Moment bounds for two spin-1 ions bridged by a radical ligand

The cluster has five orbitals and five electrons, with model parameters in eV:
- ions A and B: orbitals d₁ and d₂ at ε = −5.3; U = 4, J = 0.6
- ligand L: orbital π at ε = −0.5; U = 3
Each atom has Σ εᵢnᵢ + U Σ nᵢ↑nᵢ↓, plus Kanamori's (U − 5J/2)nᵢnⱼ − 2J Sᵢ·Sⱼ + J(c†ᵢ↑c†ᵢ↓cⱼ↓cⱼ↑ + h.c.) for each pair of its orbitals. The hopping −t Σσ (c†ᵢσ cⱼσ + h.c.) has t = 0.5 for A(d₁)–L(π) and B(d₁)–L(π); t = 0.1 for A(d₁)–B(d₁).

E(S) is this finite model's lowest energy with total spin S, measured from −17.3 eV, the rounded minimum without hopping. Do high-degree operators on single atoms or bilinears between atoms give the better lower bound?

Bounds are rounded outwards (lower ones down, upper ones up, after a tiny safety margin that can shift even round values). Gaps and percentages come from the printed numbers, and those marked ≤ are rounded up.

Writing n(s) for n electrons with spin s, the interacting atoms have these lowest energies at and near their fillings:
- A and B: 1(1/2) at −5.3; 2(0) at −7.2; 2(1) at −8.4; 3(1/2) at −6.9
- L: 0(0) at 0; 1(1/2) at −0.5; 2(0) at 2

Without hopping, a lowest state has 2(1) on A, 1(1/2) on L and 2(1) on B, at −8.4 − 0.5 − 8.4. With it, numerical eigenvectors give E(1/2) ≤ −0.33179, E(3/2) ≤ −0.40450 and E(5/2) ≤ 0.0001. For certified lower bounds we minimize ⟨H⟩ over symmetric moments that make ⟨X†Y⟩ positive semidefinite for X and Y in one list for the whole cluster, in a state annihilated by Σnᵢ − 5, by the total Sᶻ − S and S⁺, and by operators that lead to an impossible sector. The list always has 1, c, c† and the bilinears within each atom.

One route adds the bilinears between atoms, which gives the D, Q and G conditions. The other makes each interacting atom's density matrix positive, and adds the spin-½ parts of its cubic operators c†cc and quintic ones c†c†ccc, with adjoints, in which just one orbital, a hopping one, appears an odd number of times. For example, with A's orbitals numbered in order, the commutator of c₁↑ with that atom's energy is −5.3c₁↑ + 4n₁↓c₁↑ + 2.2n₂↑c₁↑ + 2.8n₂↓c₁↑ − 0.6S⁻₂c₁↓ + 0.6c†₁↓c₂↓c₂↑. Spin dressing adds Sᶻc↑ + S⁻c↓, with an ion's spin and another atom's hopping electron.

constraints | moments for each S | seconds | E(1/2) ≥ | E(3/2) ≥ | gap/|E(3/2)|
atomic density matrices | 52, 52 | 0.2 | −1.415 | −1.228 | 204%
those + cubic | 98, 98 | 0.2 | −0.498 | −0.4157 | 2.8%
those + cubic + quintic | 174, 174 | 0.5 | −0.492 | −0.4148 | 2.5%
DQG | 91, 91 | 0.3 | −0.3932 | −0.40451 | ≤0.01%
DQG + atomic density matrices | 96, 96 | 0.3 | −0.3927 | −0.40451 | ≤0.01%
both routes | 200, 200 | 0.5 | −0.3855 | −0.40451 | ≤0.01%
both + spin dressing | 248, 248 | 0.7 | −0.3582 | −0.40451 | ≤0.01%

For the quartet, which hopping takes down to −0.405 eV, DQG ends within 0.01 meV, while the atomic route leaves 10.3 meV. The trial states put the doublet 72.71 meV above the quartet, and the table proves at least 46.3 meV. These are some uncertified optimal moments for S = 3/2, each rounded on its own, where a hop is Σσ (c†c + h.c.).

mean of | first row | with cubic | DQG | last row | trial state, symmetrized
electrons in A(d₁) | 1.000 | 1.052 | 1.050 | 1.050 | 1.050
electrons in A(d₂) | 1.000 | 1.000 | 1.000 | 1.000 | 1.000
electrons in L(π) | 1.000 | 0.896 | 0.899 | 0.899 | 0.899
spin squared on A | 1.907 | 1.898 | 1.902 | 1.902 | 1.902
hop A(d₁)–L(π) | 1.338 | 0.764 | 0.747 | 0.747 | 0.747
hop A(d₁)–B(d₁) | 0.000 | 0.095 | 0.101 | 0.101 | 0.101
spin product of A and B | 0.456 | 0.842 | 0.920 | 0.920 | 0.920

Scaling every hopping changes the comparison as follows.

S | factor | E(S) ≤ | with cubic | gap | DQG | gap
1/2 | 0.25 | −0.0214 | −0.0342 | 60% | −0.0276 | 29%
1/2 | 0.5 | −0.0852 | −0.1347 | 58% | −0.1071 | 26%
1/2 | 2 | −1.1909 | −1.567 | 32% | −1.293 | 8.6%
1/2 | 4 | −3.5689 | −4.115 | 15% | −3.6515 | 2.3%
3/2 | 0.25 | −0.026602 | −0.02717 | 2.1% | −0.026604 | ≤0.01%
3/2 | 0.5 | −0.10575 | −0.1086 | 2.7% | −0.10576 | ≤0.01%
3/2 | 2 | −1.36440 | −1.3898 | 1.9% | −1.36441 | ≤0.01%
3/2 | 4 | −3.81915 | −3.8482 | 0.76% | −3.81916 | ≤0.01%